An infinite two-leg ladder of Cl, with a cell of 4.3 bohr and model ions

The chain runs along x with period a = 4.3 bohr, and each cell holds Cl at ±(0, 2.15, 0), given as (x/a, y, z) with y and z in bohr. The atoms are clamped model ions, with Z = 7, r_c = 0.74 for Cl. They repel as point charges, and attract an electron by −Z[erf(2r/r_c + 2) + erf(2r/r_c − 2)]/2r. Electrons, N = 14 per cell, move in all of three-dimensional space with kinetic energy p²/2 and repulsion 1/r (atomic units). Bound the ground-state energy per cell, e, in the limit of long periodic supercells. Then do the same for a second geometry (linear chain), with N = 7. That chain runs along x with period a = 4.1 bohr, and each cell holds Cl at (0, 0, 0), given as (x/a, y, z) with y and z in bohr.

Bounds are rounded outwards (lower ones down, upper ones up). Gaps, percentages and bounds on energy differences come from the printed numbers.

From below. Replace the repulsion by erf(r/s)/r with s = 1.3, which is smaller and has a positive Fourier transform. Its energy then lies above its tangent at any reference charge (Onsager). Neutralize each ion by Gaussian clouds ∝ exp(−r²/w²), with the charges 7 (w = 1.6). The electrons become independent, and a cloud of charge q adds q erf(r/√(w² + s²))/r to its ion's potential, which makes it short-ranged:

r | 0.4 | 0.8 | 2 | 4
Cl | 2.1 | −1.5 | −0.60 | −0.011

The constants per cell are −N/(s√π) = −6.076 for the electrons' self-energy, −21.187 for the clouds', and 0.693 from the leftover repulsions Σqq′ erfc(d/√(w² + w′² + s²))/d between sites at distance d. They come from these pairs, at unrounded d:

pair | d | number per cell | energy
Cl–Cl | 4.300 | 3 | 0.677
Cl–Cl | 6.081 | 2 | 0.016
others | – | – | 4×10⁻⁵

Neumann walls can only lower the levels, so cut space at a centred tube of cross-section 14 × 9. Outside it the potential exceeds −0.0065, so nothing there lies below the Fermi level, −0.0964. Each screened ion's potential is negative from the walls on, so adding its mirror images lowers the potential inside and makes it periodic. Those bands are certified with 2701 cosine and plane waves, where a Schur complement for the others costs 0.0088, and on 22 k-points, where concavity in k costs 0.0077. With both allowances they sum to at least −5.871, and the occupied ones, with all but the farthest waves' part of that complement, are:

band | parity | near k = 0 | sampled range | electrons | energy
1 | even in y, even in z | −0.924 | −0.924 to −0.793 | 2 | −1.732
2 | odd in y, even in z | −0.852 | −0.852 to −0.716 | 2 | −1.585
3 | even in y, even in z | −0.379 | −0.463 to −0.330 | 2 | −0.763
4 | odd in y, even in z | −0.161 | −0.406 to −0.141 | 2 | −0.487
5 | even in y, even in z | 0.032 | −0.307 to 0.032 | 1.45 | −0.367
6 | even in y, odd in z | −0.304 | −0.304 to −0.178 | 2 | −0.496
7 | odd in y, odd in z | −0.238 | −0.238 to −0.119 | 2 | −0.369
8 | odd in y, even in z | 0.073 | −0.128 to 0.073 | 0.55 | −0.061
The energies total −5.860. Concavity, the farthest waves and rounding take off another 0.011.

From above. Take Bloch orbitals that vanish on the walls (2364 waves, periodic parts frozen around each of 8 k-points). Confining the electric field to the tube can only raise its energy (Thomson), which bounds the electrostatics by an Ewald sum over mirror images, whose cores only repel. The freezing damps exchange at separation r by no more than a factor 1 − (r/18)², and what lies beyond is negative and dropped.

trial state | kinetic | ions and Hartree ≤ | exchange ≤ | e ≤ | time
unpolarized | 9.879 | −32.514 | −4.965 | −27.60 | 5 s

The lower bound depends on the clouds as follows, each with its own s. The sums list the three constants in the order above, and gaps are relative to the trial state's exchange energy.

clouds | s | constants + bands | e ≥ | gap to −27.60, over 4.965 | time
points (w = 0) | 2.1 | −3.761 − 26.329 + 0.130 − 6.470 | −36.43 | 178% | 2 s
7 (w = 1.6) | 1.3 | −6.076 − 21.187 + 0.693 − 5.871 | −32.45 | 98% | 2 s

At fixed clouds, s trades two losses, measured here in the best trial state: the dropped repulsion erfc(r/s)/r, mirror images included, and the energy of the density's fluctuations about its mean.

s | dropped repulsion | fluctuations | constants + bands | e ≥
0.59 | 0.456 | 8.81 | −13.388 − 23.645 + 0.322 − 1.585 | −38.30
0.91 | 1.10 | 4.51 | −8.680 − 22.671 + 0.439 − 2.769 | −33.69
1.3 | 2.27 | 2.42 | −6.076 − 21.187 + 0.693 − 5.871 | −32.45
1.6 | 3.41 | 1.64 | −4.937 − 19.951 + 0.995 − 9.039 | −32.94
2 | 5.18 | 1.06 | −3.949 − 18.309 + 1.577 − 13.755 | −34.44

The walls can also be moved in. The spreads are the electrons' uncertified rms y and z.

tube | potential outside ≥ | e ≥ (Neumann) | spread | e ≤ (Dirichlet) | spread
10 × 5 | −0.50 | −35.02 | some at the floor | −26.24 | 2.37, 0.938
12 × 7 | −0.068 | −32.55 | 2.46, 1.17 | −27.44 | 2.41, 1.10
14 × 9 | −0.0065 | −32.45 | 2.44, 1.16 | −27.60 | 2.43, 1.16

So −32.45 ≤ e ≤ −27.60, a gap of 0.346 per electron. Per cell it is 98% of the trial exchange energy and 18% of the upper bound's size. Narrowing the tube to 10 × 5 costs 2.57 below and 1.36 above, and there the proved floor outside, which is not sharp, limits the Fermi level. At s = 1.3 the two losses make up 46.8% and 49.9% of the gap, and the band sum's allowances 0.3%, which leaves 3.0% for the rest.

The second chain. With s = 1.3 and the clouds 7 (w = 1.6), the pair terms include 0.314 from 1 Cl–Cl at 4.100. In a tube of 9 × 9, the floor outside is −0.0033 and the bands fill to −0.132:

band | parity | near k = 0 | sampled range | electrons | energy
1 | even in y, even in z | −0.902 | −0.902 to −0.722 | 2 | −1.654
2 | even in y, even in z | 0.022 | −0.473 to 0.026 | 1.3 | −0.427
3 | even in y, odd in z | −0.282 | −0.282 to −0.127 | 1.85 | −0.409
4 | odd in y, even in z | −0.282 | −0.282 to −0.127 | 1.85 | −0.409
The energies total −2.899. Concavity, the farthest waves and rounding take off another 0.005.

trial state | kinetic | ions and Hartree ≤ | exchange ≤ | e ≤ | time
unpolarized | 4.869 | −16.221 | −2.490 | −13.84 | 2 s

clouds | s | constants + bands | e ≥ | gap to −13.84, over 2.490 | time
points (w = 0) | 2.1 | −1.881 − 13.164 + 0.069 − 3.195 | −18.18 | 174% | 1 s
7 (w = 1.6) | 1.3 | −3.038 − 10.594 + 0.314 − 2.904 | −16.23 | 96% | 1 s
3.8 (w = 1.5) + 3.2 (w = 1.7) | 1.3 | −3.038 − 10.639 + 0.312 − 2.857 | −16.23 | 96% | 1 s

s | dropped repulsion | fluctuations | constants + bands | e ≥
0.59 | 0.223 | 4.40 | −6.694 − 11.822 + 0.157 − 0.790 | −19.15
0.91 | 0.534 | 2.24 | −4.340 − 11.335 + 0.208 − 1.384 | −16.86
1.3 | 1.09 | 1.19 | −3.038 − 10.594 + 0.314 − 2.904 | −16.23
1.6 | 1.62 | 0.802 | −2.468 − 9.976 + 0.435 − 4.431 | −16.44
2 | 2.42 | 0.511 | −1.975 − 9.154 + 0.656 − 6.659 | −17.14

tube | potential outside ≥ | e ≥ (Neumann) | spread | e ≤ (Dirichlet) | spread
5 × 5 | −0.252 | −17.03 | 1.16, 1.16 | −12.73 | 0.936, 0.936
7 × 7 | −0.034 | −16.31 | 1.18, 1.18 | −13.72 | 1.10, 1.10
9 × 9 | −0.0033 | −16.23 | 1.15, 1.15 | −13.84 | 1.16, 1.16

So −16.23 ≤ e ≤ −13.84, a gap of 0.341 per electron. Per atom (2 in the first cell and 1 in the second), the second energy minus the first lies between −2.43 and 2.39, though the upper bounds alone differ by −0.04.